Rydberg blockade on a king's graph with vacancies (16 atoms), at detuning Δ = 0.5

16 atoms sit on a square grid of spacing 1 (dots are empty):
  1  .  2  3  4
  5  .  6  7  8
  9  . 10 11  .
 12 13 14 15 16
A radius of 1.6 blockades 31 pairs. No such pair may be doubly excited. In units of half the Rabi frequency, H = −Σ σˣᵢ − Δk on the allowed configurations, where k counts excited atoms and Δ = 0.5. Bound the lowest energy E₀.

Bounds, including those on Hψ/ψ, ⟨k⟩ and the cliques' levels, are rounded outwards (lower ones down, upper ones up). Widths come from the printed bounds.

Keeping the blockade only inside the cliques {1,5}, {2,3,6,7}, {4,8}, {9,12,13}, {10,11,14,15}, {16} enlarges the space, which can only lower the energy. Each clique is then a superatom whose drive grows as √size, with lowest level −(0.5 + √(0.25 + 4×4))/2 > −2.266, −(0.5 + √(0.25 + 4×3))/2 = −2, −(0.5 + √(0.25 + 4×2))/2 > −1.687 and −(0.5 + √(0.25 + 4×1))/2 > −1.281, so E₀ ≥ −2×2.266 − 2 − 2×1.687 − 1.281 = −11.187.

Off-diagonal elements are ≤ 0, so E₀ ≥ min Hψ/ψ for any ψ > 0 (Barta). The N(k) configurations with k excitations leave at most F(k) atoms free to be excited. Take ψ = 0.7ᵏ. Then Hψ/ψ (last column) is lowest for an excited set that leaves the most free:
k | N | such a set | its free atoms | F | −k/0.7 − 0.5k − 0.7F ≥
0 | 1 | {} | {1…16} | 16 | −11.2
1 | 16 | {1} | {2,3,4,6…16} | 14 | −11.73
2 | 89 | {1,9} | {2,3,4,6,7,8,10,11,14,15,16} | 11 | −11.56
3 | 219 | {1,2,4} | {9…16} | 8 | −11.39
4 | 246 | {1,9,14,16} | {2,3,4,6,7,8} | 6 | −11.92
5 | 117 | {1,2,4,9,16} | {10,14} | 2 | −11.05
6 | 18 | {1,2,4,9,10,16} | {} | 0 | −11.58
So this ψ gives E₀ ≥ −11.92. From above, ψ = 0.7ᵏ weights the rows by N×0.49ᵏ ≈ 1, 7.84, 21.4, 25.8, 14.2, 3.30, 0.249. The unrounded weights give ⟨k⟩ ≥ 2.748, so E₀ ≤ −(0.5 + 2/0.7)⟨k⟩ ≤ −9.22.

Now let ψ be any function of k. Barta gives E₀ ≥ −11.54 if every ratio r(k) = ψ(k+1)/ψ(k) has F(k)r(k) ≤ 11.54 − 0.5k − k/r(k−1). Rounding each down:
  r(0) = 11.54/16 → 0.721
  r(1) = (11.54 − 0.5 − 1/0.721)/14 → 0.689
  r(2) = (11.54 − 1 − 2/0.689)/11 → 0.694
  r(3) = (11.54 − 1.5 − 3/0.694)/8 → 0.714
  r(4) = (11.54 − 2 − 4/0.714)/6 → 0.656
  r(5) = (11.54 − 2.5 − 5/0.656)/2 → 0.709
and finally 11.54 − 3 − 6/0.709 ≈ 0.077 ≥ 0. This is a tridiagonal eigenproblem with squared off-diagonals (k+1)F(k) = 16, 28, 33, 32, 30, 12. Rayleigh's upper bound replaces F(k) by its mean (k+1)N(k+1)/N(k), giving 16, 2²×89/16 ≈ 22.3, 3²×219/89 ≈ 22.1, 4²×246/219 ≈ 18.0, 5²×117/246 ≈ 11.9, 6²×18/117 ≈ 5.54.

Barta's and Rayleigh's bounds, each optimized separately, with parameters counted after symmetry and widths relative to the 6.7163 that driving provably gains below −3:
  ψ(k), from the two tridiagonal eigenvalues (6 parameters): [−11.5351, −9.2656], 34%
  a factor per excited atom (16 parameters, 0.1 s): [−10.6005, −9.6862], 14%
  × a function of k (21 parameters): [−10.4443, −9.6913], 11%
  × a factor per free atom (32 parameters, 0.3 s): [−9.8491, −9.7144], 2.0%
  × pair factors at distance 2 in the blockade graph (57 parameters, 0.8 s): [−9.8100, −9.7150], 1.4%
  eigenvector (all 706 configurations): [−9.7164, −9.7163]

Elsewhere ψ(k) gives [−3.56, −3.23] at Δ = −4, [−9.94, −7.99] at Δ = 0, [−17.45, −14.86] at Δ = 2 and [−120.61, −120.27] at Δ = 20. For large Δ the ends approach −6Δ − 12/Δ and −6Δ − 5.54/Δ.